Frustration among twelve commuting Pauli strings on six qubits

Each site has a spin ½ with Pauli matrices X, Y, Z, and a string is a product of these. Using the relations among its commuting terms, find the lowest eigenvalue E₀ of
  (a) H = 3Y₁Y₂ − Y₁Y₃ − 2Y₂Y₃ + Z₅X₆ − Y₁X₄Z₅ + Y₁X₄X₆ + 3Y₂X₄X₆ − 2Y₃X₄Z₅ − Y₃X₄X₆ − 2Z₄X₅Y₆ − 2Z₄Y₅Z₆ + Y₃Y₄Y₅Y₆
  (b) H = 3X₁Y₂ − 4X₁Y₃ + 4Y₂Y₃ − 2Z₅Z₆ − 5X₁Y₄Z₅ + 2X₁Y₄Z₆ + 5Y₂Y₄Z₅ − 2Y₃Y₄Z₅ + 4Y₃Y₄Z₆ + 2Z₄X₅X₆ − 5X₁X₄X₅Y₆ − 3Y₂X₄X₅Y₆
  (c) H = 4Y₁Y₂ − 2Y₁Y₃ + 3Y₂Y₃ − 5X₅Z₆ + 4Y₁Y₄Z₆ − 3Y₂Y₄X₅ + 4Y₂Y₄Z₆ + 5Y₃Y₄X₅ + 4X₄Y₅Y₆ + 5Z₁Z₂Z₃X₄ + 2X₁Z₂X₃X₄ − 3Y₁Y₃X₅Z₆
  (d) H = −Y₁Y₃ − Y₂Y₃ − Z₅Y₆ − Y₁Y₄Z₅ + Y₂Y₄Z₅ + Y₂Y₄Y₆ − Y₃Y₄Z₅ − Y₃Y₄Y₆ + X₄X₅X₆ − Z₁X₂Z₃X₄ − Z₁Z₂X₃X₄ − Y₂Z₄Y₅X₆

(a) Give each string the sign that H favours: g₁ = −Y₁Y₂, g₂ = Y₁Y₃, g₃ = Y₂Y₃, g₄ = −Z₅X₆, g₅ = Y₁X₄Z₅, g₆ = −Y₁X₄X₆, g₇ = −Y₂X₄X₆, g₈ = Y₃X₄Z₅, g₉ = Y₃X₄X₆, g₁₀ = Z₄X₅Y₆, g₁₁ = Z₄Y₅Z₆, g₁₂ = −Y₃Y₄Y₅Y₆. With the projectors uₖ = (1 − gₖ)/2,
  H = −20 + 6u₁ + 2u₂ + 4u₃ + 2u₄ + 2u₅ + 2u₆ + 6u₇ + 4u₈ + 2u₉ + 4u₁₀ + 4u₁₁ + 2u₁₂.

Where a product is −1, at least one factor is −1. Among the frustrated products are
  g₁g₂g₃ = (−Y₂Y₃)(Y₂Y₃) = −1, so u₁ + u₂ + u₃ ≥ 1
  g₁g₆g₇ = (Y₂X₄X₆)(−Y₂X₄X₆) = −1, so u₁ + u₆ + u₇ ≥ 1
  g₃g₇g₉ = (−Y₃X₄X₆)(Y₃X₄X₆) = −1, so u₃ + u₇ + u₉ ≥ 1
  g₈g₁₀g₁₂ = (Y₃Y₄Y₅Y₆)(−Y₃Y₄Y₅Y₆) = −1, so u₈ + u₁₀ + u₁₂ ≥ 1
  g₁g₄g₅g₇ = (Y₁Y₂Z₅X₆)(Y₁X₄Z₅)(−Y₂X₄X₆) = (Y₂X₄X₆)(−Y₂X₄X₆) = −1, so u₁ + u₄ + u₅ + u₇ ≥ 1
With weights 2, 2, 2, 2 and 2 they add up to 6u₁ + 2u₂ + 4u₃ + 2u₄ + 2u₅ + 2u₆ + 6u₇ + 2u₈ + 2u₉ + 2u₁₀ + 2u₁₂ ≥ 10. No coefficient exceeds H's, so E₀ ≥ −20 + 10 = −10.

The strings g₁, g₂, g₄, g₅ and g₁₀ are independent, so some state has g₁ = g₄ = g₁₀ = 1, g₂ = g₅ = −1. In it
  g₃ = −g₁g₂ = 1
  g₆ = g₄g₅ = −1
  g₇ = −g₁g₄g₅ = 1
  g₈ = g₂g₅ = 1
  g₉ = −g₂g₄g₅ = −1
  g₁₁ = g₄g₁₀ = 1
  g₁₂ = −g₂g₅g₁₀ = −1
It pays for g₂, g₅, g₆, g₉ and g₁₂, and has energy −20 + 2 + 2 + 2 + 2 + 2 = −10. The bounds meet, so E₀ = −10.

(b) Let g₁ = −X₁Y₂, g₂ = X₁Y₃, g₃ = −Y₂Y₃, g₄ = Z₅Z₆, g₅ = X₁Y₄Z₅, g₆ = −X₁Y₄Z₆, g₇ = −Y₂Y₄Z₅, g₈ = Y₃Y₄Z₅, g₉ = −Y₃Y₄Z₆, g₁₀ = −Z₄X₅X₆, g₁₁ = X₁X₄X₅Y₆, g₁₂ = Y₂X₄X₅Y₆. Then
  H = −41 + 6u₁ + 8u₂ + 8u₃ + 4u₄ + 10u₅ + 4u₆ + 10u₇ + 4u₈ + 8u₉ + 4u₁₀ + 10u₁₁ + 6u₁₂.

Among the frustrated products are
  g₁g₁₁g₁₂ = (−Y₂X₄X₅Y₆)(Y₂X₄X₅Y₆) = −1, so u₁ + u₁₁ + u₁₂ ≥ 1
  g₄g₈g₉ = (Y₃Y₄Z₆)(−Y₃Y₄Z₆) = −1, so u₄ + u₈ + u₉ ≥ 1
  g₆g₁₀g₁₁ = (−X₁X₄X₅Y₆)(X₁X₄X₅Y₆) = −1, so u₆ + u₁₀ + u₁₁ ≥ 1
With weights 6, 4 and 4 they add up to 6u₁ + 4u₄ + 4u₆ + 4u₈ + 4u₉ + 4u₁₀ + 10u₁₁ + 6u₁₂ ≥ 14, so E₀ ≥ −41 + 14 = −27.

The strings g₁, g₂, g₄, g₅ and g₁₀ are independent, so some state has g₁ = g₂ = g₅ = g₁₀ = 1, g₄ = −1. In it
  g₃ = g₁g₂ = 1
  g₆ = −g₄g₅ = 1
  g₇ = g₁g₅ = 1
  g₈ = g₂g₅ = 1
  g₉ = −g₂g₄g₅ = 1
  g₁₁ = g₄g₅g₁₀ = −1
  g₁₂ = −g₁g₄g₅g₁₀ = 1
It pays for g₄ and g₁₁, and has energy −41 + 4 + 10 = −27. The bounds meet, so E₀ = −27.

(c) Let g₁ = −Y₁Y₂, g₂ = Y₁Y₃, g₃ = −Y₂Y₃, g₄ = X₅Z₆, g₅ = −Y₁Y₄Z₆, g₆ = Y₂Y₄X₅, g₇ = −Y₂Y₄Z₆, g₈ = −Y₃Y₄X₅, g₉ = −X₄Y₅Y₆, g₁₀ = −Z₁Z₂Z₃X₄, g₁₁ = −X₁Z₂X₃X₄, g₁₂ = Y₁Y₃X₅Z₆. Then
  H = −44 + 8u₁ + 4u₂ + 6u₃ + 10u₄ + 8u₅ + 6u₆ + 8u₇ + 10u₈ + 8u₉ + 10u₁₀ + 4u₁₁ + 6u₁₂.

Among the frustrated products are
  g₁g₅g₇ = (Y₂Y₄Z₆)(−Y₂Y₄Z₆) = −1, so u₁ + u₅ + u₇ ≥ 1
  g₂g₁₀g₁₁ = (X₁Z₂X₃X₄)(−X₁Z₂X₃X₄) = −1, so u₂ + u₁₀ + u₁₁ ≥ 1
With weights 8 and 4 they add up to 8u₁ + 4u₂ + 8u₅ + 8u₇ + 4u₁₀ + 4u₁₁ ≥ 12, so E₀ ≥ −44 + 12 = −32.

The strings g₁, g₂, g₄, g₅, g₉ and g₁₀ are independent, so some state has g₁ = g₂ = g₄ = g₅ = g₉ = g₁₀ = 1. In it
  g₃ = g₁g₂ = 1
  g₆ = g₁g₄g₅ = 1
  g₇ = −g₁g₅ = −1
  g₈ = g₂g₄g₅ = 1
  g₁₁ = −g₂g₁₀ = −1
  g₁₂ = g₂g₄ = 1
It pays for g₇ and g₁₁, and has energy −44 + 8 + 4 = −32. The bounds meet, so E₀ = −32.

(d) Let g₁ = Y₁Y₃, g₂ = Y₂Y₃, g₃ = Z₅Y₆, g₄ = Y₁Y₄Z₅, g₅ = −Y₂Y₄Z₅, g₆ = −Y₂Y₄Y₆, g₇ = Y₃Y₄Z₅, g₈ = Y₃Y₄Y₆, g₉ = −X₄X₅X₆, g₁₀ = Z₁X₂Z₃X₄, g₁₁ = Z₁Z₂X₃X₄, g₁₂ = Y₂Z₄Y₅X₆. Then
  H = −12 + 2u₁ + 2u₂ + 2u₃ + 2u₄ + 2u₅ + 2u₆ + 2u₇ + 2u₈ + 2u₉ + 2u₁₀ + 2u₁₁ + 2u₁₂.

Among the frustrated products are
  g₂g₅g₇ = (−Y₃Y₄Z₅)(Y₃Y₄Z₅) = −1, so u₂ + u₅ + u₇ ≥ 1
  g₆g₈g₁₀g₁₁ = (−Y₂Y₃)(Z₁X₂Z₃X₄)(Z₁Z₂X₃X₄) = (−Z₁Z₂X₃X₄)(Z₁Z₂X₃X₄) = −1, so u₆ + u₈ + u₁₀ + u₁₁ ≥ 1
With weights 2 and 2 they add up to 2u₂ + 2u₅ + 2u₆ + 2u₇ + 2u₈ + 2u₁₀ + 2u₁₁ ≥ 4, so E₀ ≥ −12 + 4 = −8.

The strings g₁, g₂, g₃, g₄, g₉ and g₁₀ are independent, so some state has g₁ = g₃ = g₄ = g₉ = g₁₀ = 1, g₂ = −1. In it
  g₅ = −g₁g₂g₄ = 1
  g₆ = −g₁g₂g₃g₄ = 1
  g₇ = g₁g₄ = 1
  g₈ = g₁g₃g₄ = 1
  g₁₁ = g₂g₁₀ = −1
  g₁₂ = −g₁g₂g₄g₉ = 1
It pays for g₂ and g₁₁, and has energy −12 + 2 + 2 = −8. The bounds meet, so E₀ = −8.